First hole band in a continuum model of twisted bilayer WSe₂ at 1.5°

Take a moiré period of 12.7 nm and a mass of 0.43 mₑ, rounded so that a wave p = (h, j), in reciprocal vectors 60° apart, costs 29|p|² = 29(h² + hj + j²) meV. Summing over g = (1, 0), (−1, 1), (0, −1), and with illustrative couplings, one valley's holes see −22 Σ cos(g·r + 145°) in layer 1 and −22 Σ cos(g·r − 145°) in layer 2. Tunnelling out of layer 2 multiplies by −18 Σ exp(iq·r), over q = (−1/3, −1/3), (2/3, −1/3), (−1/3, 2/3). Bloch vector k has p = k + G + K in layer 1 and k + G − K in layer 2, with K = (1/3, 1/3). G is any reciprocal vector. With bands E₁(k) ≤ E₂(k) ≤ …, bound the first one's width W and the gap Δ = min E₂ − max E₁, and test whether the band is topological.

Bounds not marked as approximate are rounded outwards (lower ones down, upper ones up), scaled squared distances up and margins down. Percentages and bounds on W and Δ come from the printed numbers.

The potential is at least −59.9 and the tunnelling at most 54 in norm, so H ≥ 29|p|² − 113.9. Using that on the waves beyond a cutoff, in the Schur complement, gives a lower matrix to set against Ritz's. At Γ and ±K, combine each wave with its turns by 120°, which takes (1, 0) to (−1, 1), and by 240°, weighted by 1, ωᵐ and ω²ᵐ, with ω = exp(2πi/3). H conserves this rotation index m, and the waves with |p|² ≤ 1/3 give these small matrices:

k | m | layer: diagonal entry | size of coupling | lowest level ≤ | with more waves
Γ | 0 | 1: 29/3 − 22 cos 145° ≈ 27.69; 2: 29/3 − 22 cos 145° ≈ 27.69 | 36 | −8.31 | [−12.18, −12.17]
Γ | 1 | 1: 29/3 − 22 cos 265° ≈ 11.584; 2: 29/3 − 22 cos 265° ≈ 11.584 | 18 | −6.41 | [−17.08, −17.07]
Γ | 2 | 1: 29/3 − 22 cos 25° ≈ −10.27; 2: 29/3 − 22 cos 25° ≈ −10.27 | 18 | −28.27 | [−31.38, −31.37]
K | 0 | 1: 29/3 − 22 cos 145° ≈ 27.69; 2: 0 | 18√3 | −20.26 | [−30.20, −30.19]
K | 1 | 1: 29/3 − 22 cos 25° ≈ −10.27 | – | −10.27 | [−27.54, −27.53]
K | 2 | 1: 29/3 − 22 cos 265° ≈ 11.584 | – | 11.59 | [−12.03, −12.02]

Inversion with the layers swapped gives −K the levels of K, with the same m. In the whole zone |k| ≤ 1/√3, and one lower matrix serves for all levels below −20 if the omitted waves lie higher:

waves | omitted waves at least | upper − lower for E₁ and E₂ at the corners
24 | 29(√(13/3) − 1/√3)² − 113.9 ≈ −48 | no bound
42 | 29(√(19/3) − 1/√3)² − 113.9 ≈ −5 | up to about 6.0
72 | 29(√(31/3) − 1/√3)² − 113.9 ≈ 88 | up to about 0.0052
108 | 29(√(49/3) − 1/√3)² − 113.9 ≈ 234 | up to about 4.0×10⁻⁵

The symmetry k → −k, the rotations and a mirror with complex conjugation leave 1/12 of the zone, a triangle with corners Γ = (0, 0), M = (1/2, 0) and K = (1/3, 1/3). Cut it into cells, and let μ ≤ E₁ be the lower matrix's least eigenvalue. For any point c, μ − 29|k − c|² is concave in k, so its least value at the corners bounds the whole cell. With rounded entries, four triangles give E₁ ≥ −31.69:

corners | μ there | c | 29 × squared distance to c | least difference
Γ, (1/4, 0), (1/12, 1/12) | −31.38, −31.03, −31.26 | (0.1, 0) | 0.29, 0.66, 0.17 | −31.69
(1/12, 1/12), (1/4, 0), (1/6, 1/6) | −31.26, −31.03, −30.91 | (0.13, 0.07) | 0.06, 0.32, 0.42 | −31.35
(1/6, 1/6), M, K | −30.91, −30.41, −30.20 | (0.3, 0.15) | 0.46, 0.95, 1.19 | −31.39
(1/4, 0), M, (1/6, 1/6) | −31.03, −30.41, −30.91 | (0.3, 0.07) | 0.32, 0.90, 0.42 | −31.35

From above, freeze each cell's lowest state at its centre. Its energy is convex in k, so the corners prove E₁ ≤ −29.24, as the worst cell keeps the better bound that the same test gave on a larger cell, from which it was cut:

corners | frozen state's energy there | bound kept from a larger cell
Γ, (1/4, 0), (1/6, 1/6) | −30.67, −30.80, −30.52 | –
(1/6, 1/6), (1/3, 1/12), K | −30.42, −30.37, −29.09 | −29.24 on (1/6, 1/6), M, K
(1/4, 0), M, (1/6, 1/6) | −30.77, −29.37, −30.50 | –
(1/3, 1/12), M, K | −30.26, −29.96, −29.27 | –

E₂ is bounded from below like E₁, after adding to the lower matrix a large multiple of the projector on the centre's lowest state, which has rank one. Conversely, E₁ ≤ −31.37903 at Γ, E₁ ≥ −30.19077 at K and E₂ ≤ −27.53462 at K, so Δ ≤ 2.65615 and W ≥ 1.18826. The slack is the distance to that, as a share of it. Now bisect the worst cell repeatedly, each half keeping its parent's bound if that is better. Here the corner values and distances aren't rounded.

triangles, at most | min E₁ ≥ | max E₁ ≤ | min E₂ ≥ | W ≤ | slack | time
4 | −31.68 | −29.24 | −28.12 | 2.44 | 105% | 0.3 s
16 | −31.380 | −30.102 | −27.564 | 1.278 | 7.6% | 1.2 s
64 | −31.37912 | −30.19059 | −27.53465 | 1.18853 | 0.023% | 3.7 s

So 1.18826 ≤ W ≤ 1.18853 and 2.65594 ≤ Δ ≤ 2.65615 meV. The band is isolated, with Δ/W ≥ 2.2, and has m = 2, 0 and 0 at Γ, K and −K. Up to sign, their sum is the Chern number modulo 3, so it isn't zero.

As the bias (half of which is added to layer 1, and half taken from the last layer) varies from its 0 meV, these are the lowest state's m and the least margin by which it lies below the next:

bias | Γ | K | −K
0 | 2, by 9.4 | 0, by 2.6 | 0, by 2.6
5 | 2, by 10 | 0, by 6.4 | 1, by 0.98
15 | 2, by 15 | 0, by 13 | 1, by 7.7
40 | 2, by 20 | 0, by 28 | 1, by 19
80 | 2, by 24 | 0, by 31 | 1, by 24

So bands 1 and 2 touch at −K between 0 and 5.